Superlattice of three kinds of layer, with ε₁, ε₂, ε₃, ε₄, ε₅ and ε₆

An infinite stack has layers of kinds A, B and C. A bracket is 1 if the layers that end at i match it, forwards or backwards, and 0 otherwise, where a dot matches any layer. The energy is the sum over i of w = ε₁[C] + ε₂[AB] + ε₃[AC] + ε₄[BC] + ε₅[ACB] + ε₆[B.B]. Bound the least energy per layer, E₀, over all sequences, for (ε₁, ε₂, ε₃, ε₄, ε₅, ε₆) = (−3, −1, 7, −2, 6, 2), (1, −2, −2, 1, −1, 2) and (6, 9, −2, −7, −6, 5).

A sequence is a walk v → v′ on 9 states, the last two symbols, and w(x) is the cost of appending x. For any function u, u(v′) − u(v) telescopes, so E₀ ≥ min [w + u(v′) − u(v)] over all steps. Any cycle's mean cost is an upper bound, and the best u reaches the minimum mean cycle.

For (−3, −1, 7, −2, 6, 2), no step is cheaper than appending C to AB, so E₀ ≥ −3 − 2 = −5. Let fₖ(v) = min [w + fₖ₋₁(v′)], with f₀ = 0, be the least cost of k steps from v.

v | w(A) | w(B) | w(C) | f₁ | f₂ | f₃ | f₄
AA | 0 | −1 | 4 | −1 | −6 | −9 | −12
AB | −1 | 0 | −5 | −5 | −8 | −11 | −15
AC | 7 | 4 | −3 | −3 | −6 | −10 | −13
BA | 0 | 1 | 4 | 0 | −4 | −7 | −10
BB | −1 | 2 | −5 | −5 | −8 | −11 | −15
BC | 13 | 0 | −3 | −3 | −6 | −10 | −13
CA | 0 | −1 | 4 | −1 | −6 | −9 | −12
CB | −1 | 0 | −5 | −5 | −8 | −11 | −15
CC | 7 | −2 | −3 | −3 | −7 | −10 | −13

Cutting the walk into free pieces of k steps gives E₀ ≥ min fₖ/k = −5, −4, −11/3, −15/4. Karp's algorithm finds the cycle (BCC), which gives E₀ ≤ −10/3, leaving gaps of 19%, 7.5%, 3.8%, 4.7%. Gaps are relative to the full range of the energy per layer, from the minimum to the maximum mean cycle, 53/6. Take u = min [fₖ + (10/3)k] over k = 0 to 4. Then no excess Δ = w + u(v′) − u(v) + 10/3 is negative:

v | u | Δ(A) | Δ(B) | Δ(C)
AA | 0 | 10/3 | 2/3 | 22/3
AB | −5/3 | 4 | 10/3 | 0
AC | 0 | 31/3 | 17/3 | 0
BA | 0 | 10/3 | 8/3 | 22/3
BB | −5/3 | 4 | 16/3 | 0
BC | 0 | 49/3 | 5/3 | 0
CA | 0 | 10/3 | 2/3 | 22/3
CB | −5/3 | 4 | 10/3 | 0
CC | −1/3 | 32/3 | 0 | 1/3

Δ vanishes along CC → CB → BC → CC, which repeats (BCC), so E₀ = (2ε₁ + 2ε₄)/3 = −10/3. No other cycle ties. A cheapest fault, …(BCC) C (BCC)…, pays 1/3 on CC → CC. Now vary ε₆ alone. As E₀ is concave, certificates at the crossings and limits (not shown) prove the whole table.

a ground state | E₀ | range
(B) | ε₆ | ε₆ ≤ −7
(BC) | (ε₆ − 7)/2 | −7 ≤ ε₆ ≤ 1/3
(BCC) | −10/3 | ε₆ ≥ 1/3

For (1, −2, −2, 1, −1, 2), no step is cheaper than appending A to BC, so E₀ ≥ −2 − 1 = −3.

v | w(A) | w(B) | w(C) | f₁ | f₂ | f₃ | f₄
AA | 0 | −2 | −1 | −2 | −4 | −5 | −7
AB | −2 | 0 | 2 | −2 | −3 | −5 | −7
AC | −2 | 0 | 1 | −2 | −4 | −6 | −7
BA | 0 | 0 | −1 | −1 | −3 | −5 | −7
BB | −2 | 2 | 2 | −2 | −3 | −5 | −7
BC | −3 | 3 | 1 | −3 | −5 | −7 | −8
CA | 0 | −2 | −1 | −2 | −4 | −5 | −7
CB | −2 | 0 | 2 | −2 | −3 | −5 | −7
CC | −2 | 1 | 1 | −2 | −4 | −6 | −7

So E₀ ≥ min fₖ/k = −3, −5/2, −7/3, −2. Karp's algorithm finds the cycle (ABAC), which gives E₀ ≤ −7/4, leaving gaps of 29%, 18%, 14%, 5.9%. Gaps are relative to the full range, 17/4. Take u = min [fₖ + (7/4)k] over k = 0 to 4. Then no excess Δ = w + u(v′) − u(v) + 7/4 is negative:

v | u | Δ(A) | Δ(B) | Δ(C)
AA | −1/2 | 7/4 | 0 | 1/2
AB | −1/4 | 0 | 7/4 | 9/4
AC | −3/4 | 0 | 9/4 | 11/4
BA | 0 | 5/4 | 3/2 | 0
BB | −1/4 | 0 | 15/4 | 9/4
BC | −7/4 | 0 | 25/4 | 15/4
CA | −1/2 | 7/4 | 0 | 1/2
CB | −1/4 | 0 | 7/4 | 9/4
CC | −3/4 | 0 | 13/4 | 11/4

Δ vanishes along AC → CA → AB → BA → AC, which repeats (ABAC), so E₀ = (ε₁ + 2ε₂ + 2ε₃)/4 = −7/4. No other cycle ties. A cheapest fault, …(ABAC) AC (ABAC)…, pays 1/2 on CA → AC. Now vary ε₄ alone.

a ground state | E₀ | range
(BC) | (3 + 2ε₄)/2 | ε₄ ≤ −5
(ACBC) | (ε₄ − 2)/2 | −5 ≤ ε₄ ≤ −2
(ABC) | (ε₄ − 4)/3 | −2 ≤ ε₄ ≤ −5/4
(ABAC) | −7/4 | ε₄ ≥ −5/4

For (6, 9, −2, −7, −6, 5), no step is cheaper than appending B to AC, so E₀ ≥ −7 − 6 = −13.

v | w(A) | w(B) | w(C) | f₁ | f₂ | f₃ | f₄
AA | 0 | 9 | 4 | 0 | −9 | −10 | −18
AB | 9 | 0 | −1 | −1 | −9 | −9 | −18
AC | −2 | −13 | 6 | −13 | −14 | −22 | −22
BA | 0 | 14 | 4 | 0 | −9 | −10 | −18
BB | 9 | 5 | −1 | −1 | −9 | −9 | −18
BC | −8 | −2 | 6 | −8 | −8 | −17 | −18
CA | 0 | 9 | 4 | 0 | −9 | −10 | −18
CB | 9 | 0 | −1 | −1 | −9 | −9 | −18
CC | −2 | −7 | 6 | −7 | −8 | −16 | −16

So E₀ ≥ min fₖ/k = −13, −7, −22/3, −11/2. Karp's algorithm finds the cycle (ACBC), which gives E₀ ≤ −9/2, leaving gaps of 53%, 16%, 18%, 6.3%. Gaps are relative to the full range, 16. Take u = min [fₖ + (9/2)k] over k = 0 to 4. Then no excess Δ = w + u(v′) − u(v) + 9/2 is negative:

v | u | Δ(A) | Δ(B) | Δ(C)
AA | 0 | 9/2 | 27/2 | 0
AB | 0 | 27/2 | 9/2 | 0
AC | −17/2 | 11 | 0 | 33/2
BA | 0 | 9/2 | 37/2 | 0
BB | 0 | 27/2 | 19/2 | 0
BC | −7/2 | 0 | 6 | 23/2
CA | 0 | 9/2 | 27/2 | 0
CB | 0 | 27/2 | 9/2 | 0
CC | −5/2 | 5 | 0 | 21/2

Δ vanishes along BC → CA → AC → CB → BC, which repeats (ACBC), so E₀ = (ε₁ + ε₃ + ε₄ + ε₅)/2 = −9/2. No other cycle ties. A cheapest fault, …(ACBC) AACBC (ACBC)…, pays 9/2 on CA → AA. Now vary ε₆ alone.

a ground state | E₀ | range
(B) | ε₆ | ε₆ ≤ −8
(BC) | (ε₆ − 8)/2 | −8 ≤ ε₆ ≤ −1
(ACBC) | −9/2 | ε₆ ≥ −1